Size consistency of a 2-RDM bound: 6 electrons in 4 orbitals of nitrosyl chloride with its N–Cl bond stretched to 2.35 Å, far from a copy

A. Nitrosyl chloride (ClNO, SMILES O=NCl), with its N–Cl bond stretched from 1.79 to 2.35 Å. Bond lengths in Å: O–N 1.16. We keep 6 electrons in 4 atom-centred combinations of RHF/cc-pVDZ orbitals, and freeze the other 26. They are 1 = p(O), 2 = p(N), 3 = p(Cl), 4 = p(Cl→N).

B is a copy of A, with orbitals 5, 6, 7 and 8.

H = Σ h_pq E_pq + ½ Σ (pq|rs)(E_pq E_rs − δ_qr E_ps), where E_pq = a_p†a_q + b_p†b_q, and a and b annihilate up and down electrons. Our bounds are for this finite model, defined by these rounded integrals, with h_pq = h_qp, (pq|rs) = (qp|rs) = (rs|pq) and all others zero. All energies are in millihartree.
h11 = −2250, h22 = −2153, h33 = −2086, h44 = −2191, h55 = −2250, h66 = −2153, h77 = −2086, h88 = −2191, h12 = −175, h13 = −4, h23 = −9, h24 = 90, h34 = 12, h56 = −175, h57 = −4, h67 = −9, h68 = 90, h78 = 12
(11|11) = 836, (11|22) = 398, (11|33) = 173, (11|44) = 191, (22|22) = 765, (22|33) = 229, (22|44) = 278, (33|33) = 520, (33|44) = 468, (44|44) = 542, (55|55) = 836, (55|66) = 398, (55|77) = 173, (55|88) = 191, (66|66) = 765, (66|77) = 229, (66|88) = 278, (77|77) = 520, (77|88) = 468, (88|88) = 542
(12|12) = 6, (24|24) = 6, (34|34) = 31, (56|56) = 6, (68|68) = 6, (78|78) = 31
(11|12) = −2, (11|13) = −5, (11|23) = 2, (11|24) = 5, (11|34) = −6, (22|12) = −2, (22|13) = 1, (22|14) = 1, (22|23) = −1, (22|24) = 15, (22|34) = −2, (33|12) = −1, (33|14) = −4, (33|23) = 1, (33|24) = −1, (33|34) = 1, (44|12) = −2, (44|14) = −4, (44|23) = 1, (44|24) = −7, (44|34) = 1, (55|56) = −2, (55|57) = −5, (55|67) = 2, (55|68) = 5, (55|78) = −6, (66|56) = −2, (66|57) = 1, (66|58) = 1, (66|67) = −1, (66|68) = 15, (66|78) = −2, (77|56) = −1, (77|58) = −4, (77|67) = 1, (77|68) = −1, (77|78) = 1, (88|56) = −2, (88|58) = −4, (88|67) = 1, (88|68) = −7, (88|78) = 1
(12|34) = −1, (13|34) = −1, (56|78) = −1, (57|78) = −1

A and B are so far apart that they don't interact, but we treat them as one system, with one electron added, so N = 13. Does the error of a lower bound add over the two, and how cheaply can we bound the energy E of the lowest doublet to within 0.5, using no density matrix that covers a whole molecule? The variational 2-RDM (two-electron reduced density matrix) lower bound, or bootstrap, is a semidefinite program. Its unknowns are the one- and two-body moments (expectation values), and it minimizes ⟨H⟩ under conditions that the true state meets. The moments that it finds, the minimizer, need not be those of any state. They can be taken real, and averaged over spin rotations, the changes of orbitals' signs that leave H unchanged and a common phase of A's orbitals. For an open shell, averaging over rotations makes the program smaller but the bound weaker. We start with the sum rules ⟨N⟩ = 13, ⟨E_pq N⟩ = 13⟨E_pq⟩ and ⟨S²⟩ = ¾, and with ⟨O†O⟩ ≥ 0 for every O that removes two electrons (the P condition), adds two (Q) or moves one (G). At each step we try further conditions, going on to larger ones, up to a limit, if none gains much. We shortlist them by their results, and from that list keep the cheapest that meets the target, or else the cheapest that gains at least two thirds as much as the best.

For orbital 1, say, α1 = a1†a1, β1 = b1†b1, α1′ = 1 − α1, n1 = E11, m1 = 2 − n1, q1 = n1 − 1, S1 is its spin, and z1 and s1 project on zero and single occupation. A configuration lists the number of electrons in each orbital. The upper bound comes from a trial state, here an equal mixture of the two degenerate lowest doublet eigenvectors, at −16732.26. Its main configurations, with their weights rounded down, are 21222121 18.3%, 21212122 18.3%, 21221122 6.5%, 11222122 6.5%, 21222022 6.2%, 20222122 6.2%. Numbers are computed in floating point unless they are called proved. Proved bounds are rounded outwards. Unproved energies and gains can be off by 1 in their last digit, as we round them so that they add up. Working uses the printed numbers, an expectation value given without working uses the unrounded moments, and a 0 may be a small number rounded.

The best way to share the electrons is A with 6 electrons and spin 0, at −8370.58, and B with 7 electrons and spin ½, at −8361.68, or the reverse. On each alone, P, Q and G leave gaps of 0.00 and 0.00, which add up to 0.00. H has no terms that link A and B, so equally good minimizers can differ in the moments that do, and a difference or violation there may cost no energy.

Step 1. P, Q and G give −16764.95, which leaves a gap of 32.69. We show a few of the moments, rounded, in units of 10⁻³. We mostly pick ones that differ a lot from the trial state's, or that a test below depends on.
moment | meaning | trial state | minimizer
m1 | holes in p(O) of A | 247 | 228
m1m4 | holes in p(O) of A times holes in p(Cl→N) of A | 77 | 54
q2m4 | excess electrons in p(N) of A times holes in p(Cl→N) of A | 143 | 229
S2·S6 | spin correlation of p(N) of A and p(N) of B | 0 | −47
S4·S6 | spin correlation of p(Cl→N) of A and p(N) of B | 0 | −33
E24² | a pair from p(Cl→N) of A to p(N) of A | 64 | 27
E68² | a pair from p(Cl→N) of B to p(N) of B | 64 | 27
Against the trial state, the minimizer changes the terms of H that move no electrons by −72.7. Among the others, it saves most on moving a pair from p(Cl→N) of A to p(N) of A (−0.2), then a pair from p(Cl→N) of B to p(N) of B (−0.2), then a pair from p(O) of A to p(N) of A (−0.1).

From the trial state to the minimizer, A's mean number of electrons goes 6.5000 → 6.5000, its variance 0.2500 → 0.0336 and its squared spin 0.3750 → 0.5373. A's energy changes by −16.345, and B's by −16.345.

At each step we separately build a bound on each molecule's own energy, and may reserve a numbered test for one of them, even if other kinds of test promise more. To find the other numbered tests, we scan thousands of simple inequalities at the minimizer, and pick a few that it breaks, favouring short ones with a large estimated gain.

(1) X = m1 + m3 + m4 − q2, or 7 less the electrons in molecule A, takes integer values, so X² ≥ X.
⟨X⟩ = ⟨m1 + m3 + m4 − q2⟩ = 228 + 0 + 437 − 165 = 500
⟨X²⟩ = ⟨1 + m1 + m3 + m4 + 2 z1 − s2 + 2 z3 + 2 z4 − 2 m1q2 + 2 m1m3 + 2 m1m4 − 2 q2m3 − 2 q2m4 + 2 m3m4⟩ = 1000 + 228 + 0 + 437 + 2(1) − 700 + 2(0) + 2(3) − 2(169) + 2(0) + 2(54) − 2(0) − 2(229) + 2(0) = 285
⟨½X(X − 1)⟩ = ½(285) − ½(500) = −107.5, which is impossible. The trial state gives 0.

(2) Let F be the part of H on molecule A.
Diagonalizing it for each number of electrons and spin that can occur there, and rounding down to eighths, shows that F is at least: (0, 0) 0, (1, ½) −2398.875, (2, 0) −4411.625, (2, 1) −4377.625, (3, ½) −5978.5, (3, 3/2) −5864.375, (4, 0) −7178.875, (4, 1) −7220.75, (4, 2) −6986, (5, ½) −7990.5, (5, 3/2) −7789.125, (6, 0) −8370.625, (6, 1) −8274.625, (7, ½) −8361.75, (8, 0) −7835.
With X = n1 + n2 + n3 + n4 − 6, it follows that F ≥ L = −8370.75 + 9 X. This is a subsystem constraint.
As plain numbers, the minimizer has ⟨F⟩ = −8382.47 and ⟨X⟩ = 0.5, so ⟨F − L⟩ = −8382.47 + 8370.75 − 9(0.5) = −16.22, which is impossible. The trial state gives 0.12.

Erdahl's T1 condition is ⟨O†O + OO†⟩ ≥ 0 for any sum O of products of three annihilators. The three-body terms cancel. T2 is like T1, but for products of a creator followed by two annihilators. Braces limit O to some orbitals. Three sets in braces give the orbitals for each of O's three factors. Doublet or quartet limits O to that spin. We can ask that a few orbitals have a positive reduced density matrix, with only the electron numbers and spins that the other orbitals can complete. Its higher moments are new unknowns, shared with any other condition on those orbitals.
A condition's cost is its number of Lagrange multipliers: one for an equation or inequality, and r(r + 1)/2 for each spin block with r rows, which makes 6304 for P, Q and G. Its least eigenvalue is that of its matrix at the current minimizer, in the moments' units, with a row for each distinct product of operators. Its gain is the rise in the bound when we add it and solve again. A density matrix has a row for each allowed state. Higher moments are chosen to make the least eigenvalue as large as possible, even where kept conditions share them.
We usually include T1 or T2 on one whole molecule, drawn at random. To search for good orbitals for another condition, we estimate the gains of many choices, solve with up to three of the most promising, and list the best. Other candidates may just take the orbitals of a numbered test. In all we solve with 9 conditions, and list 7.
condition | cost | least eigenvalue | gain
(2) alone | 1 | – | 16.21
(1) alone | 1 | – | 29.42
T1 on {1,2,3,4} | 220 | −60 | 16.71
density matrices of {1,2,3}, {1,2,4}, {1,2,5} and {5,6,8} | 280 | −13 | 27.10
T2 on {1,2,4} | 423 | −1.1 | 0.14
doublet T2 on {5,6,7,8}†{5,6}{5,6,8} | 528 | −1.1 | 0.14
T1 on {1,2,4,6,8} | 875 | −60 | 12.69
We keep (1) alone, and the gap falls to 3.27.

Step 2. The unit is now 10⁻⁴.
moment | meaning | trial state | minimizer
z4 | p(Cl→N) of A empty | 125 | 88
S1·S6 | spin correlation of p(O) of A and p(N) of B | 0 | −23
S2·S6 | spin correlation of p(N) of A and p(N) of B | 0 | −100
E24² | a pair from p(Cl→N) of A to p(N) of A | 640 | 519
E24n2 | an electron from p(Cl→N) of A to p(N) of A, times electrons in p(N) of A | −2830 | −2870

A's mean number of electrons goes 6.5000 → 6.5000, its variance 0.2500 → 0.2500 and its squared spin 0.3750 → 0.3929. A's energy changes by −1.636, and B's by −1.636.

(3) This tests the amplitude for moving an electron from p(Cl→N) of A to p(N) of A with the T2 operators u = b4†a1a2, v = b2†a1a2 and w = b4†a1a4, writing (u,v) for ⟨u†v + vu†⟩.
(u,u) = ⟨α1α2β4′ + α1′α2′β4⟩ = ⟨¼ m1 + ¼ m4 − ¼ m1q2 − ¼ m1m4 + ¼ q2m4 + ⅓ S1·S2 + ⅓ S1·S4 + ⅓ S2·S4⟩ = ¼(2502) + ¼(3828) − ¼(1614) − ¼(811) + ¼(1431) + ⅓(−665) + ⅓(−528) + ⅓(−1793) ≈ 339
(v,v) = ⟨α1α2β2′ + α1′α2′β2⟩ = ⟨½ s2 + ⅔ S1·S2⟩ = ½(7110) + ⅔(−665) ≈ 3112
(w,w) = ⟨α1α4β4′ + α1′α4′β4⟩ = ⟨½ m4 − z4 + ⅔ S1·S4⟩ = ½(3828) − 88 + ⅔(−528) = 1474
(u,v) = ⟨b2†b4α1′ − b2†b4α2⟩ = ⟨−½ E24n2 + ⅓ E24m1 − ⅙ E21E14⟩ = −½(−2870) + ⅓(−789) − ⅙(789) = 1040.5
(u,w) = ⟨−a2†a4α1′ + a2†a4β4′⟩ = ⟨½ E24m4 − ⅙ E24m1 − ⅙ E21E14⟩ = ½(−645) − ⅙(−789) − ⅙(789) = −322.5
(v,w) = ⟨−a2†b4†b2a4⟩ = ⟨⅔ S2·S4⟩ = ⅔(−1793) ≈ −1195
For O = 11u − 4v − w, (O,O) = 121(339) + 16(3112) + 1474 − 88(1040.5) − 22(−322.5) + 8(−1195) = −1744, which is impossible. The trial state gives 933.

(4) Let F be the part of H on molecule A.
Diagonalizing it for each number of electrons and spin that can occur there shows that F is at least: (0, 0) 0, (1, ½) −2398.875, (2, 0) −4411.625, (2, 1) −4377.625, (3, ½) −5978.5, (3, 3/2) −5864.375, (4, 0) −7178.875, (4, 1) −7220.75, (4, 2) −6986, (5, ½) −7990.5, (5, 3/2) −7789.125, (6, 0) −8370.625, (6, 1) −8274.625, (7, ½) −8361.75, (8, 0) −7835.
With X = n1 + n2 + n3 + n4 − 7 and T = S1 + S2 + S3 + S4, it follows that F ≥ L = −8397.75 + 131 X + 158 X² + 48 T².
As plain numbers, the minimizer has ⟨F⟩ = −8367.77, ⟨X⟩ = −0.5, ⟨X²⟩ = 0.5 and ⟨T²⟩ = 0.3929, so ⟨F − L⟩ = −8367.77 + 8397.75 − 131(−0.5) − 158(0.5) − 48(0.3929) ≈ −2.38, which is impossible. The trial state gives 0.12.

We solve with 10 conditions, and list 8.
condition | cost | least eigenvalue | gain
(4) alone | 1 | – | 1.28
(3) with any coefficients | 6 | −13 | 0.19
T1 on {1,2,4} | 37 | −59 | 1.07
density matrices of {1,2,4} and {5,6,8} | 140 | −12 | 3.24
T2 on {1,2,4}†{1,4}{2,4} | 276 | −20 | 0.38
density matrices of {1,2,3}, {1,2,4}, {1,2,5} and {5,6,8} | 280 | −12 | 3.24
doublet T2 on {5,6,8} | 378 | −29 | 0.54
T2 on {5,6,7,8} | 2380 | −30 | 0.97
We keep the density matrices of {1,2,4} and {5,6,8}, and the gap falls to 0.03.

In place of our additions, the density matrices of {1,2,3,4} and {5,6,7,8} would treat each molecule exactly, cost 594 and leave 0.00. Since H conserves A's number of electrons, we could also fix it with further sum rules, and take the least of the bounds for all possible numbers. For those nearest the trial state's, P, Q and G alone then give −15828.10 for 5, −16732.26 for 6, −16732.26 for 7 and −15828.10 for 8.

T2′ extends T2 by letting each of its two squares add its own single annihilators, on any of the same orbitals, to O.
Our two additions cost 141, and meet the target. Leaving out each addition in turn would lose 5.59 and 3.24. For comparison, P, Q and G would leave 5.07 with all of T1 at a cost of 15792, or 31.55 with all of T2′ at a cost of 164856.

For the member of the multiplet with Sz = S, which S₊ annihilates, instead of the average over rotations, P, Q and G alone would cost 18200 and leave an energy gap of 10.51.

For the conditions that we kept, the Lagrange multipliers write H as a constant plus terms with nonnegative expectation values (a sum-of-squares certificate, too long to print). Rounding them and the trial state, checking in exact arithmetic and rounding the result outwards proves −16732.29 ≤ E ≤ −16732.25.
Evaluating the certificate in the trial state shows where the remaining gap is, rounded so as to add up: 0.01 in Q and 0.02 in the density matrices of {1,2,4} and {5,6,8}. The other conditions have under 0.01 each.